Positive operators on two qubits: is AB + BA ≥ 0?

X, Y, Z are Pauli matrices, and a string is a product of them. Show that A and B are nonnegative, and decide whether AB + BA ≥ 0, as it would be for numbers.
  (a) A = 4 − 2X₁X₂ + 2Z₂ + Z₁Z₂; B = 4 + 2X₁ + Z₁Z₂ + Y₁Y₂
  (b) A = 4 + X₁X₂ − 2Z₂ − Z₁Z₂; B = 9 + X₁ − 4Z₁Z₂ − 4Y₁Y₂
  (c) A = 4 + X₁X₂ + Z₂ + 2Z₁Z₂; B = 9 + 3X₁ + 4Z₁Z₂ + 4Y₁Y₂
  (d) A = 8 + 4X₁X₂ + 3Z₂ − 3Z₁Z₂; B = 5 + X₁ + 3Z₁Z₂ + Y₁Y₂

Bounds are rounded outwards (lower ones down, upper ones up).

(a) A sum Σ aP of mutually anticommuting strings squares to Σ a², so it is at least −√(Σ a²). Splitting the terms into such groups,
  −2X₁X₂ + 2Z₂ ≥ −√(4 + 4) = −2√2
  Z₁Z₂ ≥ −1
and A ≥ 3 − 2√2 ≥ 0.17. Likewise
  2X₁ + Z₁Z₂ ≥ −√(4 + 1) = −√5
  Y₁Y₂ ≥ −1
and B ≥ 3 − √5 ≥ 0.76. If A and B commuted, that would settle it. But AB − BA = −4iY₁X₂ + 4iY₁Z₂.

Anticommuting pairs drop out of the symmetric product: AB + BA = 34 − 8X₂ + 12Y₁Y₂ + 20Z₁Z₂ − 18X₁X₂ + 8X₁Z₂ + 4Z₁ + 16Z₂ + 16X₁. The question is whether M = AB + BA = 34 + 2H is nonnegative, where H = −4X₂ + 6Y₁Y₂ + 10Z₁Z₂ − 9X₁X₂ + 4X₁Z₂ + 2Z₁ + 8Z₂ + 8X₁.

Take the state (unnormalized, with Z = 1 on ↑):
  5|↑↓⟩ + |↓↑⟩ − |↓↓⟩ on sites 1 and 2, with ⟨X₁⟩ = −10/27, ⟨Z₁⟩ = 23/27, ⟨X₂⟩ = −2/27, ⟨Z₂⟩ = ⟨Z₁Z₂⟩ = −25/27, ⟨X₁X₂⟩ = ⟨X₁Z₂⟩ = ⟨Y₁Y₂⟩ = 10/27
This gives ⟨H⟩ = −4·(−2/27) + 6·(10/27) + 10·(−25/27) − 9·(10/27) + 4·(10/27) + 2·(23/27) + 8·(−25/27) + 8·(−10/27) = −466/27 ≤ −17.2592. Then ⟨M⟩ = 34 + 2·(−466/27) = −14/27 ≤ −0.5185, so the inequality is false. M's least eigenvalue (uncertified) is about −0.631.

(b) Grouping the terms,
  X₁X₂ − 2Z₂ ≥ −√(1 + 4) = −√5
  −Z₁Z₂ ≥ −1
and A ≥ 3 − √5 ≥ 0.76. Likewise
  X₁ − 4Z₁Z₂ ≥ −√(1 + 16) = −√17
  −4Y₁Y₂ ≥ −4
and B ≥ 5 − √17 ≥ 0.87. But AB − BA = −16iY₁X₂ − 2iY₁Z₂.

Now AB + BA = 80 + 2X₂ − 24Y₁Y₂ − 42Z₁Z₂ + 10X₁X₂ − 4X₁Z₂ + 16Z₁ − 36Z₂ + 8X₁. The question is whether M = AB + BA = 80 + 2H is nonnegative, where H = X₂ − 12Y₁Y₂ − 21Z₁Z₂ + 5X₁X₂ − 2X₁Z₂ + 8Z₁ − 18Z₂ + 4X₁.

Take the state:
  5|↑↑⟩ − 3|↓↓⟩ on sites 1 and 2, with ⟨X₁⟩ = ⟨X₂⟩ = ⟨X₁Z₂⟩ = 0, ⟨Z₁⟩ = ⟨Z₂⟩ = 8/17, ⟨X₁X₂⟩ = −15/17, ⟨Y₁Y₂⟩ = 15/17, ⟨Z₁Z₂⟩ = 1
This gives ⟨H⟩ = −12·(15/17) − 21 + 5·(−15/17) + 8·(8/17) − 18·(8/17) = −692/17 ≤ −40.7058. Then ⟨M⟩ = 80 + 2·(−692/17) = −24/17 ≤ −1.4117, so the inequality is false. M's least eigenvalue is about −1.613.

(c) Grouping the terms,
  X₁X₂ + Z₂ ≥ −√(1 + 1) = −√2
  2Z₁Z₂ ≥ −2
and A ≥ 2 − √2 ≥ 0.58. Likewise
  3X₁ + 4Z₁Z₂ ≥ −√(9 + 16) = −5
  4Y₁Y₂ ≥ −4
and B ≥ 0. But AB − BA = −8iY₁X₂ + 12iY₁Z₂.

Now AB + BA = 88 + 6X₂ + 24Y₁Y₂ + 60Z₁Z₂ + 2X₁X₂ + 6X₁Z₂ + 8Z₁ + 18Z₂ + 24X₁. The question is whether M = AB + BA = 88 + 2H is nonnegative, where H = 3X₂ + 12Y₁Y₂ + 30Z₁Z₂ + X₁X₂ + 3X₁Z₂ + 4Z₁ + 9Z₂ + 12X₁.

Take the state:
  6|↑↓⟩ − 4|↓↑⟩ − |↓↓⟩ on sites 1 and 2, with ⟨X₁⟩ = −12/53, ⟨Z₁⟩ = 19/53, ⟨X₂⟩ = 8/53, ⟨Z₂⟩ = −21/53, ⟨X₁X₂⟩ = ⟨Y₁Y₂⟩ = −48/53, ⟨X₁Z₂⟩ = 12/53, ⟨Z₁Z₂⟩ = −51/53
This gives ⟨H⟩ = 3·(8/53) + 12·(−48/53) + 30·(−51/53) − 48/53 + 3·(12/53) + 4·(19/53) + 9·(−21/53) + 12·(−12/53) = −2351/53 ≤ −44.3584. Then ⟨M⟩ = 88 + 2·(−2351/53) = −38/53 ≤ −0.7169, so the inequality is false. M's least eigenvalue is about −1.503.

(d) Grouping the terms,
  4X₁X₂ + 3Z₂ ≥ −√(16 + 9) = −5
  −3Z₁Z₂ ≥ −3
and A ≥ 0. Likewise
  X₁ + 3Z₁Z₂ ≥ −√(1 + 9) = −√10
  Y₁Y₂ ≥ −1
and B ≥ 4 − √10 ≥ 0.83. But AB − BA = −6iY₁X₂ − 6iY₁Z₂.

Now AB + BA = 62 + 8X₂ − 8Y₁Y₂ + 10Z₁Z₂ + 46X₁X₂ + 6X₁Z₂ + 18Z₁ + 30Z₂ + 16X₁. The question is whether M = AB + BA = 62 + 2H is nonnegative, where H = 4X₂ − 4Y₁Y₂ + 5Z₁Z₂ + 23X₁X₂ + 3X₁Z₂ + 9Z₁ + 15Z₂ + 8X₁.

Take the state:
  3|↑↑⟩ + 3|↑↓⟩ − 2|↓↑⟩ − 7|↓↓⟩ on sites 1 and 2, with ⟨X₁⟩ = ⟨X₁X₂⟩ = −54/71, ⟨Z₁⟩ = −35/71, ⟨X₂⟩ = 46/71, ⟨Z₂⟩ = −45/71, ⟨X₁Z₂⟩ = ⟨Y₁Y₂⟩ = 30/71, ⟨Z₁Z₂⟩ = 45/71
This gives ⟨H⟩ = 4·(46/71) − 4·(30/71) + 5·(45/71) + 23·(−54/71) + 3·(30/71) + 9·(−35/71) + 15·(−45/71) + 8·(−54/71) = −2285/71 ≤ −32.1830. Then ⟨M⟩ = 62 + 2·(−2285/71) = −168/71 ≤ −2.3661, so the inequality is false. M's least eigenvalue is about −2.540.